Temple and Schur bounds for Cr₄ as a square

All 4 sites are Cr³⁺ (s = 3/2). H = Σ J Sᵢ·Sⱼ over 4 bonds (model values, cm⁻¹):
J = 20 on 1–2
J = 16 on 3–4
J = 12 on 1–4, 2–3
Bound E(S), the lowest energy of total spin S, and find the ground state's spin.

Bounds are rounded outwards (lower ones down, upper ones up), and the terms of Schur's sum are rounded up. Errors and differences come from the printed numbers.

With S(…) summing spins, H is H₀ = 12 S(1,3)·S(2,4) plus V = 8 S₁·S₂ + 4 S₃·S₄. If S(1,3) and S(2,4) have spins a and b, H₀ has Kambe's levels ε = −6 a(a+1) − 6 b(b+1) + 6 S(S+1). Piece by piece,
  8 S₁·S₂ ≥ −8×(3/2)×(3/2 + 1) = −30
  4 S₃·S₄ ≥ −4×(3/2)×(3/2 + 1) = −15
So V ≥ −30 − 15 = −45.

By Weyl, a sector's nth level is at least its nth ε − 45; ρ is this bound for n = 2. Its first Kambe state has ⟨H⟩ = η ≥ E, where each bond of V adds J × projection factors × the dot product of the groups it joins. V's squared elements w to other states follow from 6j symbols, and only nonzero ones are listed. Temple gives E ≥ η − Σw/(ρ − η) if η < ρ. The Schur complement gives E ≥ L if L < ρ and Σ w/(ε − 45 − L) ≤ η − L.

S = 0, 4 multiplets: (a, b) = (3, 3) at ε = −144, (2, 2) at −72, (1, 1) at −24, (0, 0) at 0.
  η = −144 + 8×(1/2)×(1/2)×(−12) + 4×(1/2)×(1/2)×(−12) = −180, and ρ = −117.
  To (2, 2) at −72: w = (8 + 4)²×63/80 = 113.4
  Temple: E ≥ −180 − 113.4/63 ≥ −181.80.
  Schur: L = −181.76 works, as 113.4/64.76 ≤ 1.752 ≤ 1.76.

S = 1, 9 multiplets: (a, b) = (3, 3) at ε = −132, (2, 3) at −96, (3, 2) at −96, (2, 2) at −60, …
  η = −132 + 8×(1/2)×(1/2)×(−11) + 4×(1/2)×(1/2)×(−11) = −165, and ρ = −141.
  To (2, 3) at −96: w = (8 − 4)²×1/4 = 4
  To (3, 2) at −96: w = (8 − 4)²×1/4 = 4
  To (2, 2) at −60: w = (8 + 4)²×7/10 = 100.8
  Temple: E ≥ −165 − 108.8/24 ≥ −169.54.
  Schur: L = −166.94 works, as 4/25.94 + 4/25.94 + 100.8/61.94 ≤ 0.155 + 0.155 + 1.628 = 1.938 ≤ 1.94.

Diagonalization certifies −181.27512 ≤ E(0) ≤ −181.27511. Errors from that upper end, relative to η − E ≈ −180 + 181.27511 = 1.27511, with Schur and Ritz keeping the lowest Kambe states exactly:
  Weyl: ≥ −189 (606%)
  Temple: ≥ −181.80 (41%)
  1 state: ≥ −181.76 (38%), ≤ −180 (100%)
  2 states: ≥ −181.286 (0.85%), ≤ −181.242 (2.6%)
  3 states: ≥ −181.27540 (0.023%), ≤ −181.27430 (0.064%)
Second-order perturbation theory, −180 − 113.4/72 ≈ −181.58, is too low by 24% of η − E.

For other spins Weyl gives E(2) ≥ −153 from (3, 3), E(3) ≥ −117 from (3, 3), E(4) ≥ −69 from (3, 3), and no less for the rest. So S = 0 is lowest, by between −166.94 + 181.27511 = 14.33511 and −165 + 181.27512 = 16.27512 cm⁻¹.